Sharing the kinetic energy among the terms of the potential −0.25/r + r²

In the continuum in three dimensions, H = −∇² + V(r) (ħ = 1, mass ½), with V(r) = −0.25/r + r². Bound the lowest level E for ℓ = 0, ℓ = 2 and ℓ = 4 by splitting H into two one-term problems. Errors, in brackets, are relative to the kinetic energy.

Bounds are rounded outwards (lower ones down, upper ones up), and the scaled levels ε are rounded down. Errors come from the printed numbers.

Give each term a share x of T = −∇². The lowest level of a sum is at least the sum of the lowest levels, which by scaling are 0.0625ε/x for −0.25/r and √x ε for r². Each ε is the level for coefficients of unit size. It depends on λ, where the centrifugal term is (λ² − ¼)/r². For −1/r, ε = −1/(1 + 2λ)². For r², ε = 2 + 2λ. The best shares make ⟨T⟩ equal in the pieces' own ground states. Next, λ²/r² can have its own shares y, so that a piece's kinetic part is proportional to x(−d²/dr² − 1/(4r²)) + yλ²/r², and its own λ is λ√(y/x). The best y make the pieces agree on ⟨1/r²⟩ too. Moments are uncertified, as is a piece's slack, which is its energy in the true state minus its lowest level. Errors are measured from the middle of the true level's interval.

For ℓ = 0, λ = 0.5, and the true level has 2.712910 < E < 2.712911, ⟨T⟩ ≈ 1.58 and ⟨1/r²⟩ ≈ 2.18. With ε = −0.25 and 3, equal shares give −0.031 + 2.121, or E ≥ 2.09 (39%), and ⟨T⟩ ≈ 0.0625 and 2.12. Shares 0.0994 and 0.9006 give −0.1572 + 2.8470, or E ≥ 2.689 (1.5%), with ⟨T⟩ ≈ 1.58 and 1.58, and ⟨1/r²⟩ ≈ 3.16 and 2.11. With both kinds of share:
term | x | y | own λ | ε | level | ⟨1/r²⟩ | share of slack
−0.25/r | 0.051 | 0.177 | 0.93148 | −0.122004 | −0.14951 | 2.20 | 94%
r² | 0.949 | 0.823 | 0.46563 | 2.93125 | 2.85552 | 2.20 | 6%
This sums to E ≥ 2.7060 (0.44%), so y removes 71% of the error. The radial function exp(−½(r/b)²) has ⟨H⟩ ≈ 1.5/b² − 0.282095/b + 1.5b². At b = 0.976 that is 1.57468 − 0.28903 + 1.42886, so E ≤ 2.7146 (0.11%). The radial function exp(−½(r/b)^1.9) has ⟨H⟩ ≈ 1.371388/b² − 0.272696/b + 1.642822b². At b = 0.933 that is 1.575423 − 0.292279 + 1.430058, so E ≤ 2.71321 (0.019%).

For ℓ = 2, λ = 2.5, and the true level has 6.8490703 < E < 6.8490704, ⟨T⟩ ≈ 3.54 and ⟨1/r²⟩ ≈ 0.405. With ε = −1/36 and 7, equal shares give −0.003 + 4.950, or E ≥ 4.94 (54%), and ⟨T⟩ ≈ 0.00694 and 4.95. Shares 0.0221 and 0.9779 give −0.07856 + 6.92222, or E ≥ 6.8436 (0.15%), with ⟨T⟩ ≈ 3.55 and 3.54, and ⟨1/r²⟩ ≈ 0.474 and 0.404. With both kinds of share:
term | x | y | own λ | ε | level | ⟨1/r²⟩
−0.25/r | 0.0069 | 0.0272 | 4.9636 | −0.00837484 | −0.075859 | 0.405
r² | 0.9931 | 0.9728 | 2.4743 | 6.94863 | 6.924616 | 0.406
This sums to E ≥ 6.84875 (0.0090%), so y removes 94% of the error. The radial function r² exp(−½(r/b)²) has ⟨H⟩ ≈ 3.5/b² − 0.1504506/b + 3.5b². At b = 0.995 that is 3.5352643 − 0.1512066 + 3.4650875, so E ≤ 6.849146 (0.0021%).

For ℓ = 4, λ = 4.5, and the true level has 10.8852048 < E < 10.8852049, ⟨T⟩ ≈ 5.53 and ⟨1/r²⟩ ≈ 0.224. With ε = −0.01 and 11, equal shares give −0.001 + 7.778, or E ≥ 7.77 (56%), and ⟨T⟩ ≈ 0.00250 and 7.78. Shares 0.0106 and 0.9894 give −0.05896 + 10.94154, or E ≥ 10.8825 (0.049%), with ⟨T⟩ ≈ 5.56 and 5.53, and ⟨1/r²⟩ ≈ 0.247 and 0.223. With both kinds of share:
term | x | y | own λ | ε | level | ⟨1/r²⟩
−0.25/r | 0.003 | 0.012 | 9.0000 | −1/361 | −0.057710 | 0.225
r² | 0.997 | 0.988 | 4.4796 | 10.9592 | 10.942749 | 0.224
This sums to E ≥ 10.88503 (0.0032%), so y removes 94% of the error. The radial function r⁴ exp(−½(r/b)²) has ⟨H⟩ ≈ 5.5/b² − 0.114629/b + 5.5b². At b = 0.997 that is 5.5331491 − 0.1149739 + 5.4670495, so E ≤ 10.885225 (0.00036%).